Ising model on the oblique lattice: how to share the energy among clusters

The infinite oblique lattice consists of the integer points (x, y), with metric R² = 3x² + 2xy + 4y². Each site has a spin σ = ±1, and H = Σ J σᵢσⱼ − Σ h σᵢ, counting each pair once, with couplings labelled by symmetry class.

class | R² | example | pairs per site
1 | 3 | (0,0) to (1,0) | 1
2 | 4 | (0,0) to (0,1) | 1
3 | 5 | (1,0) to (0,1) | 1

Bound the ground-state energy per site, E₀, for (J₁, J₂, J₃, h) = (4, 1, 2, 10), (5, 3, 1, 12) and (3, −1, 1, 1).

With spatial averages M = ⟨σ⟩ and C = ⟨σᵢσⱼ⟩, the energy per site is E = J₁C₁ + J₂C₂ + J₃C₃ − hM. If a cluster's energy ε averages to E over its symmetry images, then E₀ ≥ min ε. Equal shares divide each coefficient by the number of such terms in the cluster. Optimized shares, from a linear program, move weight between terms that are congruent under the lattice's symmetries. Consistent marginals also allow differences of congruent products that are not in H, which average to zero too. Every bound is checked exactly on all states. The clusters need not be nested, and a site's letter also stands for its value.

sites | cluster | terms in M, C₁, C₂, C₃ | states up to symmetry
4 | a (0,0), b (1,0), c (−1,1), d (0,1) | 4, 2, 1, 2 | 10
5 | a (2,−1), b (0,0), c (1,0), d (2,0), e (0,1) | 5, 2, 2, 2 | 20
7 | a (1,0), b (2,0), c (0,1), d (1,1), e (2,1), f (0,2), g (1,2) | 7, 4, 4, 4 | 72
9 | a (1,0), b (2,0), c (3,0), d (0,1), e (1,1), f (2,1), g (−1,2), k (0,2), l (1,2) | 9, 6, 4, 6 | 272
10 | a (1,−1), b (2,−1), c (0,0), d (1,0), e (2,0), f (0,1), g (1,1), k (2,1), l (0,2), m (1,2) | 10, 6, 7, 6 | 528

The 4-site cluster can be checked by hand. The table below lists its states up to symmetry, with their sums of the terms in M, C₁, C₂, C₃, and their energies.
For (4, 1, 2, 10), equal shares for (M, C₁, C₂, C₃) are (−5/2, 2, 1, 1), which gives ε₁ ≥ −6. Adding −(1/6)(a + d) + (1/6)(b + c), which averages to 0, gives ε₁′ ≥ −17/3.
For (5, 3, 1, 12), equal shares are (−3, 5/2, 3, 1/2), which gives ε₂ ≥ −9. Adding −(a + d) + (b + c), which averages to 0, gives ε₂′ ≥ −7.
For (3, −1, 1, 1), equal shares are (−1/4, 3/2, −1, 1/2), which gives ε₃ ≥ −5.

abcd | sums of its terms | 2ε₁ | 3ε₁′ | 2ε₂ | ε₂′ | 4ε₃
++++ | 4, 2, 1, 2 | −6 | −9 | −6 | −3 | 8
+++− | 2, 0, −1, 0 | −12 | −17 | −18 | −7 | 2
++−+ | 2, 0, 1, 0 | −8 | −13 | −6 | −5 | −6
++−− | 0, 2, −1, −2 | 2 | 3 | 2 | 1 | 12
+−+− | 0, −2, −1, 2 | −6 | −9 | −14 | −7 | −4
+−−+ | 0, −2, 1, −2 | −10 | −17 | −6 | −7 | −20
+−−− | −2, 0, −1, 0 | 8 | 11 | 6 | 1 | 6
−++− | 0, −2, 1, −2 | −10 | −13 | −6 | 1 | −20
−+−− | −2, 0, 1, 0 | 12 | 19 | 18 | 11 | −2
−−−− | −4, 2, 1, 2 | 34 | 51 | 42 | 21 | 16

For (4, 1, 2, 10), take σ = −1 only where x − y ≡ 0 mod 3 (3-site cell). Its moments (M, C₁, C₂, C₃) are (1/3, −1/3, −1/3, −1/3), so E₀ ≤ −17/3. The table gives a lowest state of each cluster under equal shares, and its lower bounds. Gaps, in brackets, are relative to the ordering energy (a uniformly random configuration’s energy minus this one’s), 17/3. Consistent marginals gain nothing over optimized shares on these clusters.

sites | lowest state | equal | optimized
4 | +++− | −6 (5.9%) | −17/3
5 | ++−++ | −11 (94%) | −17/3
7 | +++−+++ | −50/7 (26%) | −17/3
9 | +−++−++−+ | −19/3 (12%) | −17/3
10 | +++−++−+++ | −53/7 (34%) | −17/3

So E₀ = −17/3. On 4 sites equal shares pick +++−, which, averaged over the cluster's symmetries, gives ⟨b⟩ = 1 but ⟨a⟩ = 0, although these are congruent.

For (5, 3, 1, 12), take σ = −1 only where x + y ≡ 0 mod 2 (2-site cell). Its moments are (0, −1, −1, 1), so E₀ ≤ −7. Gaps, in brackets, are relative to the ordering energy, 7. Consistent marginals gain nothing over optimized shares on these clusters.

sites | lowest state | equal | optimized
4 | +++− | −9 (29%) | −7
5 | ++−++ | −51/5 (46%) | −7
7 | +−+−+−+ | −61/7 (24%) | −7
9 | +−++−++−+ | −11 (57%) | −7
10 | +++−++−+++ | −277/35 (13%) | −7

So E₀ = −7.

For (3, −1, 1, 1), take σ = −1 only where x ≡ 0 mod 2 (2-site cell). Its moments are (0, −1, 1, −1), so E₀ ≤ −5. Gaps, in brackets, are relative to the ordering energy, 5. Consistent marginals gain nothing over optimized shares on these clusters. An entry “same” repeats the bound to its left.

sites | lowest state | equal | optimized
4 | +−−+ | −5 | same
5 | ++−++ | −28/5 (12%) | −5
7 | −++−++− | −36/7 (2.9%) | −5
9 | +−+−+−+−+ | −46/9 (2.2%) | −5
10 | −++−++−++− | −26/5 (4.0%) | −5

So E₀ = −5. On 5 sites equal shares pick ++−++, which gives ⟨c⟩ = −1 but ⟨a⟩ = 1.

The linear programs for the two largest clusters took 0.1 s on 9 sites and 0.3 s on 10 sites.